The electric field gradient at O1 in glyoxylic acid from energy bounds alone

Glyoxylic acid, C₂H₂O₃, has the SMILES O=CC(=O)O, whose order numbers its heavy atoms. It is held planar, with these (y, z) in Å: O1 (−0.11, 1.95), C2 (0.57, 0.96), C3 (0.01, −0.47), O4 (0.75, −1.44), O5 (−1.32, −0.51), H on C2 (1.68, 0.97), H on O5 (−1.58, −1.45). Ĥ is the Coulomb Hamiltonian of 8 electrons (30 more are frozen) in 8 orbitals: 2a″² 15a′² 3a″² 16a′² of Hartree–Fock (RHF) in cc-pVDZ, and the span of their 4 most occupied MP2 natural virtuals. Its rounded integrals define a finite-basis problem, not the continuum one. Energies are in mEh, with totals counted from E(RHF) = −301.506 Eh. The Fock levels are 2a″ −555 (55% on O1), 15a′ −520 (55% on O4), 3a″ −499 (55% on O4), 16a′ −448 (43% on O1), 4a″ 202 (35% on C2), 5a″ 441 (41% on C3), 17a′ 817 and 18a′ 911. Percentages are uncertified weights of orbitals on atoms and, below, of vectors in excitations i → a of the RHF determinant (only the largest are listed).

ψ is the lowest of 900 ¹A′ states (in Cs), and A is the electric field gradient at O1, Σq(3x² − r²)/r⁵ over all other charges q, about that nucleus (in a.u.). Operators are projected on these states. Enclose ⟨A⟩ in ψ from the concavity of the lowest energy of Ĥ + λA, using a sharp floor under the second level and these trial states, found anew at each λ in fixed orbitals: configuration interaction truncated by excitation rank. Bounds are rounded outwards. Widths are taken from the printed bounds; other table entries, intermediate steps and diagnostics use unrounded values.

As exceptions, the worked example's bounds on ⟨A⟩, its δ, each λ* and ratios quoted in the text come from the printed numbers. The Ritz bound U is rounded up, and Temple's L down.

Shell by shell, RHF gives 3.154 (nuclei and frozen electrons) − 2×1.750 (2a″) + 2×0.441 (15a′) − 2×0.114 (3a″) + 2×0.779 (16a′) ≈ 1.9. A's spectrum lies between A₋ = −7.3 and A₊ = 9.5. With ψ as a trial state, the lowest ¹A′ level of Ĥ + λ(A − 1.9) obeys E₀(λ) ≤ E₀(0) + λ(⟨A⟩ − 1.9). So ⟨A⟩ is enclosed by a Ritz bound U ≥ E₀(0) and Temple's L = E − σ²/(β − E) ≤ E₀(±λ), where E and σ are a trial state's mean energy and spread. β is the second level (at λ = 0, 77% 3a″ → 4a″) rounded down, and is proved by an untimed Cholesky factorization after lifting the lowest state. λ is in mEh per a.u.

CISDT (289 functions) has U = −87.1. At λ = 20, L = −98.79 − 100.43²/(331 + 98.79) ≈ −122.3, so ⟨A⟩ ≥ 1.9 + (−122.3 + 87.1)/20 ≈ 0.1. At λ = −20, L = −94.35 − 98.120²/(407 + 94.35) ≈ −113.6, so ⟨A⟩ ≤ 1.9 + (−87.1 + 113.6)/20 ≈ 3.3.
λ | E | σ | β | L | ⟨A⟩
−100 | −280.8 | 105 | 235 | −302.1 | ≤ 4.1
−50 | −137.6 | 92.9 | 395 | −153.8 | ≤ 3.3
−20 | −94.4 | 98.1 | 407 | −113.6 | ≤ 3.3
−10 | −88.5 | 99.9 | 398 | −109.0 | ≤ 4.1
−5 | −87.2 | 100 | 391 | −108.4 | ≤ 6.2
0 | −87.1 | 101 | 383 | −108.8 | –
5 | −88.2 | 101 | 374 | −110.4 | ≥ −2.8
10 | −90.5 | 101 | 364 | −113.1 | ≥ −0.7
20 | −98.8 | 100 | 331 | −122.3 | ≥ 0.1
50 | −155.1 | 96.8 | 96 | −192.5 | ≥ −0.3
100 | −360.6 | 130 | −335 | −1022.5 | ≥ −7.5

Summed over excited states, the uncertified curvature −E₀″(0) is χ = 2×2.64²/523 (77% 2a″ → 4a″) + 2×0.846²/643 (55% 3a″ → 5a″) + 2×1.99²/722 (71% 2a″ → 5a″) + 2×0.671²/785 (27% 2a″ 3a″ → 4a″²) + … ≈ 0.0464. If the uncertainty δ = U − L(0) = 21.7 and χ stayed constant, ±λ would give a width of 2δ/λ + χλ, which is least, 2.8, at λ* = √(43.4/0.0464) ≈ 31. Of the actual 3.2, rounding aside, about 59% comes from the errors of L, 30% from curvature and the rest from the error of U. Upper bounds E cannot replace L: doing so at λ = ±0.2 would claim [1.7956, 1.8051], and miss the true 1.7937.

For each trial space, trying round λ in a range set by λ*, the excitation gap and A's spread, and with the width in units of 0.0712, the distance from RHF's 1.8649 to the uncertified true 1.7937:
trial | dimension | ms each | δ | λ* | best λ tried | lower | upper | width
RHF | 1 | <0.1 | 390 | 130 | 20, −50 | A₋ | A₊ | 240
CISD | 81 | 2 | 23 | 31 | ±20 | −0.2 | 3.5 | 52
CISDT | 289 | 8 | 22 | 31 | ±20 | 0.1 | 3.3 | 45
CISDTQ | 611 | 32 | 0.50 | 4.6 | ±5 | 1.57 | 2.01 | 6.2
CISDTQ5 | 819 | 56 | 0.41 | 4.2 | ±5 | 1.59 | 1.99 | 5.6
CISDTQ56 | 891 | 72 | 0.0029 | 0.35 | ±0.5 | 1.776 | 1.812 | 0.51

From CISDT to CISDTQ56, δ shrinks 7600-fold and the width 89-fold. The RHF value, 1.8649, is first excluded by CISDTQ56, and that proves that correlation in this space lowers ⟨A⟩ by 0.052 to 0.089 a.u. ⟨A⟩ is positive, as CISDT is the first to prove. Of the uncertified shift, −0.0712, changes of occupation (chiefly 2a″ −0.052, 3a″ −0.037, 4a″ +0.060, 5a″ +0.031 and 17a′ +0.017) supply −0.0642. The other −0.0070 is off-diagonal, A_pq times the density matrix, with its largest terms from 4a″–5a″ (2×1.59×(−0.00672) ≈ −0.021), 3a″–5a″ (2×0.365×(−0.0146) ≈ −0.011) and 2a″–3a″ (2×0.456×0.0117 ≈ 0.011).

Varying C2–C3 (moving its two sides rigidly), with new orbitals, CISDTQ56 gives:
C2–C3 | RHF value | β − U | δ | λ | lower | upper
1.30 Å | 2.078 | 413 | 0.0034 | ±0.5 | 1.892 | 1.931
1.54 Å | 1.865 | 473 | 0.0029 | ±0.5 | 1.776 | 1.812
1.80 Å | 1.654 | 508 | 0.0029 | ±0.5 | 1.616 | 1.650
2.10 Å | 1.421 | 426 | 0.0065 | ±0.5 | 1.359 | 1.403
2.50 Å | 1.143 | 293 | 0.027 | ±1 | 1.096 | 1.180

So ⟨A⟩ falls at each step from 1.30 Å to 2.50 Å.